A ladder of bounds on the lowest ¹Σ⁺, ³Σ⁺ and ³Π levels of LiH₃⁴⁺ (line, R = 1.5 bohr)

Two electrons move in the continuum around fixed nuclei: H(1), Li, H(2) and H(3) lie on a line in that order, with spacing R, where R = 1.5. In atomic units Ĥ = h₁ + h₂ + 1/r₁₂, with h = −∇²/2 − 1/r_H(1) − 3/r_Li − 1/r_H(2) − 1/r_H(3). Energies omit the nuclear repulsion, 1/1.5 + 2·3/1.5 + 1/3 + 3/3 + 1/4.5 ≈ 6.222. The point group is C∞v, of whose rotations about the z axis only multiples of 45° are used to sort the states. In each of the sectors ¹Σ⁺ (totally symmetric), ³Σ⁺ and ³Π (transforming like x), the levels are E₀ ≤ E₁ ≤ …, with each multiplet counted once. Enclose E₀.

Bounds are rounded outwards (lower ones and ρ down, upper ones up). Percentage gaps come from the printed numbers.

The simplest bound unites the centres. With the hydrogen-like g_A = −∇²/2 − 6/r_A, h = (1/6)g_H(1) + (1/2)g_Li + (1/6)g_H(2) + (1/6)g_H(3), so dropping the repulsion and filling each g's shells gives at least −36 for singlets (1s²) and −22.5 for triplets (1s 2s). The states of h below −1.12 are counted by the eigenvalues above 1 of its Birman–Schwinger kernel. Expanding that in 1540 Sturmians, with a bound on the rest, shows that eigenvalue number 19 is at most 0.965, so there are only 18: 8×σ + 4×π + δ. Gaussian orbitals |i⟩ approximate those, and 3×π + 6×σ + δ more allow for correlation. Bounds on their residuals prove h ≥ Σ eᵢ|i⟩⟨i| − 1.12(1 − P), where P projects on all 32. These are the main ones used below, with their radius about the centre of charge, their mean inverse distance from each kind of centre (which shows where they sit) and their e:

orbital | √⟨r²⟩ | ⟨1/r_H(1)⟩ | ⟨1/r_Li⟩ | ⟨1/r_H(2)⟩ | ⟨1/r_H(3)⟩ | e
1σ | 0.760 | 0.67 | 3.00 | 0.67 | 0.33 | −6.171
2σ | 1.44 | 0.50 | 0.78 | 1.28 | 0.58 | −3.189
3σ | 2.00 | 1.15 | 0.86 | 0.50 | 0.34 | −2.750
1π | 1.57 | 0.53 | 0.86 | 0.58 | 0.33 | −2.510
4σ | 2.3 | 0.32 | 0.60 | 0.65 | 0.99 | −2.126
5σ | 2.4 | 0.56 | 0.52 | 0.63 | 0.42 | −1.796
2π | 2.3 | 0.43 | 0.50 | 0.55 | 0.43 | −1.717
3π | 3.2 | 0.39 | 0.47 | 0.37 | 0.28 | −1.391
4π | 3.3 | 0.35 | 0.36 | 0.37 | 0.38 | −1.160

¹Σ⁺ has 14·15/2 (σ⊗σ) + 7·8/2 (π⊗π) + 2·3/2 (δ⊗δ) = 136 configurations. ³Σ⁺ has 14·13/2 (σ⊗σ) + 7·6/2 (π⊗π) + 2·1/2 (δ⊗δ) = 113 configurations. ³Π has 14·7 (σ⊗π) + 7·2 (π⊗δ) = 112 configurations. Without repulsion a configuration has its bare energy, the sum of its e. A state with an electron outside P is only known to lie above −6.171 − 1.12 = −7.291, a ceiling on every bound from these orbitals. Bazley's projection restores part of the repulsion: by Cauchy–Schwarz, 1/r₁₂ is at least the operator that is (Q r₁₂ Q)⁻¹ on a set Q of configurations and 0 elsewhere, so that replacement lowers every level.

Alone in Q, a configuration is lifted by 1/⟨r₁₂⟩, which is less than its true ⟨1/r₁₂⟩, while the others stay at their bare energies. The lowest few are:

sector | configuration | bare | ⟨r₁₂⟩ | bare + 1/⟨r₁₂⟩ | ⟨1/r₁₂⟩
¹Σ⁺ | (1σ)² | −6.171 − 6.171 = −12.342 | 0.7314 | −10.97 | 1.87
¹Σ⁺ | 1σ 2σ | −6.171 − 3.189 = −9.360 | 1.603 | −8.74 | 0.807
¹Σ⁺ | 1σ 3σ | −6.171 − 2.750 = −8.921 | 1.695 | −8.33 | 0.821
¹Σ⁺ | 1σ 4σ | −6.171 − 2.126 = −8.297 | 2.522 | −7.90 | 0.571
³Σ⁺ | 1σ 2σ | −6.171 − 3.189 = −9.360 | 1.701 | −8.77 | 0.689
³Σ⁺ | 1σ 3σ | −6.171 − 2.750 = −8.921 | 1.750 | −8.35 | 0.665
³Σ⁺ | 1σ 4σ | −6.171 − 2.126 = −8.297 | 2.548 | −7.90 | 0.489
³Σ⁺ | 1σ 5σ | −6.171 − 1.796 = −7.967 | 2.357 | −7.54 | 0.510
³Π | 1σ 1π | −6.171 − 2.510 = −8.681 | 1.564 | −8.04 | 0.761
³Π | 1σ 2π | −6.171 − 1.717 = −7.888 | 2.382 | −7.47 | 0.490
³Π | 1σ 3π | −6.171 − 1.391 = −7.562 | 2.940 | −7.22 | 0.437
³Π | 1σ 4π | −6.171 − 1.160 = −7.331 | 3.245 | −7.02 | 0.357

With Q made of all configurations of the lowest orbitals (28 s in all), each sector's first two levels are bounded as follows:

orbitals | size of Q in ¹Σ⁺ | E₀ ≥ | E₁ ≥ | size of Q in ³Σ⁺ | E₀ ≥ | E₁ ≥ | size of Q in ³Π | E₀ ≥ | E₁ ≥
1 | 1 | −10.975 | −9.360 | 0 | −9.360 | −8.921 | 0 | −8.681 | −7.888
2 | 3 | −10.967 | −8.921 | 1 | −8.921 | −8.773 | 0 | −8.681 | −7.888
3 | 6 | −10.934 | −8.728 | 3 | −8.768 | −8.339 | 0 | −8.681 | −7.888
5 | 7 | −10.930 | −8.728 | 3 | −8.768 | −8.339 | 3 | −8.038 | −7.888
7 | 16 | −10.913 | −8.702 | 10 | −8.750 | −8.336 | 5 | −8.036 | −7.888
12 | 25 | −10.907 | −8.699 | 16 | −8.746 | −8.320 | 14 | −8.032 | −7.562
18 | 47 | −10.895 | −8.693 | 34 | −8.743 | −8.318 | 36 | −8.014 | −7.458
26 | 79 | −10.861 | −8.674 | 61 | −8.730 | −8.305 | 72 | −7.992 | −7.439
32 | 136 | −10.761 | −8.659 | 113 | −8.722 | −8.286 | 112 | −7.982 | −7.437

For a normalized ψ of K symmetrized correlated Gaussians, λ = ⟨Ĥ⟩ is an upper bound and r = (Ĥ − λ)ψ is the residual. If λ < ρ ≤ E₁, then (Ĥ − E₀)(Ĥ − ρ) ≥ 0, which gives Temple's E₀ ≥ λ − ‖r‖²/(ρ − λ). Even with half its kinetic energy, h is certified to stay above −11.9. So with T the electrons' kinetic energy and any s > 0, Ĥ + c ≥ (T + s)/2 for c = 23.8 + s/2. Dividing the product by Ĥ + c discounts the residual's short wavelengths, and gives the weighted bound E₀ ≥ λ − μ(ρ + c)/(ρ − λ) for a certified μ ≥ 2⟨r|(T + s)⁻¹|r⟩. Both norms are rounded up far enough to cover the rounding of λ.

¹Σ⁺ has ρ = −8.659, s = 5 and c = 26.3:

K | λ | ‖r‖² | μ | Temple's bound | weighted bound | seconds
4 | −10.564 | 23.0 | 0.119 | −22.7 | −11.666 | 0.1
8 | −10.610 | 13.1 | 0.0322 | −17.33 | −10.902 | 0.3
16 | −10.6237 | 7.60 | 0.00775 | −14.50 | −10.6933 | 0.8
32 | −10.6266 | 3.39 | 0.00113 | −12.35 | −10.6368 | 1.6
64 | −10.62703 | 1.59 | 0.000125 | −11.435 | −10.62816 | 4.2
128 | −10.6270801 | 0.491 | 9.81×10⁻⁶ | −10.877 | −10.6271681 | 13
256 | −10.6270833 | 0.313 | 1.14×10⁻⁶ | −10.787 | −10.6270936 | 57

In the last row ρ − λ = 1.9680833, so the weighted bound subtracts 1.14×10⁻⁶·17.641/1.9680833 ≤ 0.0000103.

³Σ⁺ has ρ = −8.286, s = 5 and c = 26.3:

K | λ | ‖r‖² | μ | Temple's bound | weighted bound | seconds
4 | −8.591 | 17.5 | 0.128 | −66.0 | −16.151 | 0.1
8 | −8.659 | 11.9 | 0.0746 | −40.6 | −12.262 | 0.4
16 | −8.698 | 7.29 | 0.0302 | −26.4 | −10.019 | 0.8
32 | −8.711 | 4.60 | 0.00631 | −19.6 | −8.979 | 1.8
64 | −8.7147 | 2.21 | 0.000866 | −13.87 | −8.7511 | 5.4
128 | −8.71510 | 0.790 | 8.43×10⁻⁵ | −10.56 | −8.71864 | 17
256 | −8.715136 | 0.307 | 1.03×10⁻⁵ | −9.431 | −8.715569 | 55

In the last row ρ − λ = 0.429136, so the weighted bound subtracts 1.03×10⁻⁵·18.014/0.429136 ≤ 0.000433.

³Π has ρ = −7.437, s = 5 and c = 26.3 (its Gaussians also reach ³Φ, which Bazley's bound puts above −7.291):

K | λ | ‖r‖² | μ | Temple's bound | weighted bound | seconds
4 | −7.909 | 16.2 | 0.0931 | −42.3 | −11.630 | 0.3
8 | −7.951 | 7.26 | 0.0290 | −22.1 | −9.016 | 0.7
16 | −7.967 | 5.77 | 0.00922 | −18.9 | −8.296 | 1.9
32 | −7.9717 | 2.86 | 0.00162 | −13.33 | −8.0289 | 4.3
64 | −7.9724 | 1.47 | 0.000322 | −10.72 | −7.9838 | 9.9
128 | −7.97254 | 0.547 | 5.82×10⁻⁵ | −9.00 | −7.97459 | 31
256 | −7.972567 | 0.296 | 1.50×10⁻⁵ | −8.526 | −7.973096 | 100

In the last row ρ − λ = 0.535567, so the weighted bound subtracts 1.50×10⁻⁵·18.863/0.535567 ≤ 0.000529.

Here are the lower bounds together. In brackets is each one's gap to the best upper bound, relative to the ionization energy (the ion's ground energy, from a separate trial function, less this level's upper bound: −6.170 + 10.627 = 4.457 for ¹Σ⁺, −6.170 + 8.715 = 2.545 for ³Σ⁺, −6.170 + 7.972 = 1.802 for ³Π).

method | ¹Σ⁺ | ³Σ⁺ | ³Π
united centres | −36 (569%) | −22.5 (542%) | −22.5 (806%)
bare | −12.342 (38%) | −9.360 (25%) | −8.681 (39%)
Bazley, one configuration | −10.975 (7.8%) | −8.921 (8.1%) | −8.042 (3.9%)
Bazley, 32 orbitals | −10.761 (3.0%) | −8.722 (0.27%) | −7.982 (0.52%)
Temple | −10.787 (3.6%) | −9.431 (28%) | −8.526 (31%)
weighted | −10.6270936 (0.00023%) | −8.715569 (0.017%) | −7.973096 (0.029%)
E₀ ∈ | [−10.6270936, −10.6270833] | [−8.715569, −8.715136] | [−7.973096, −7.972567]

³Σ⁺ − ¹Σ⁺ is in [1.9115143, 1.9119576], and the first row whose bound on ³Σ⁺ proves that order is "bare". ³Π − ¹Σ⁺ is in [2.6539873, 2.6545266], and the first row whose bound on ³Π proves that order is "bare". Adding at least 6.222 for the centres puts ¹Σ⁺ above −4.406, at least 2.816 above separated ground-state Li⁺ + H⁺ + H⁺ + H⁺ (at most −(3 − 5/16)² ≤ −7.222, by a screened 1s² trial function). Adding at least 6.222 for the centres puts ³Σ⁺ above −2.494, at least 2.506 above separated ground-state Li²⁺ + H + H⁺ + H⁺ (−9/2 − 1/2 = −5). The lowest triplet is ³Σ⁺, as the same methods give ³Π ≥ −7.973096 and at least −7.291 in every other sector. The last trial functions have these means, which are not bounds (Σ runs over the electrons, and equivalent centres are averaged):

state | kinetic energy | r₁₂ | 1/r₁₂ | Σ1/r_H(1) | Σ1/r_Li | Σ1/r_H(2) | Σ1/r_H(3)
¹Σ⁺ | 7.256 | 0.867 | 1.560 | 1.336 | 5.356 | 1.365 | 0.673
³Σ⁺ | 5.665 | 1.94 | 0.599 | 1.080 | 3.641 | 1.948 | 1.029
³Π | 5.461 | 1.82 | 0.653 | 1.149 | 3.677 | 1.230 | 0.676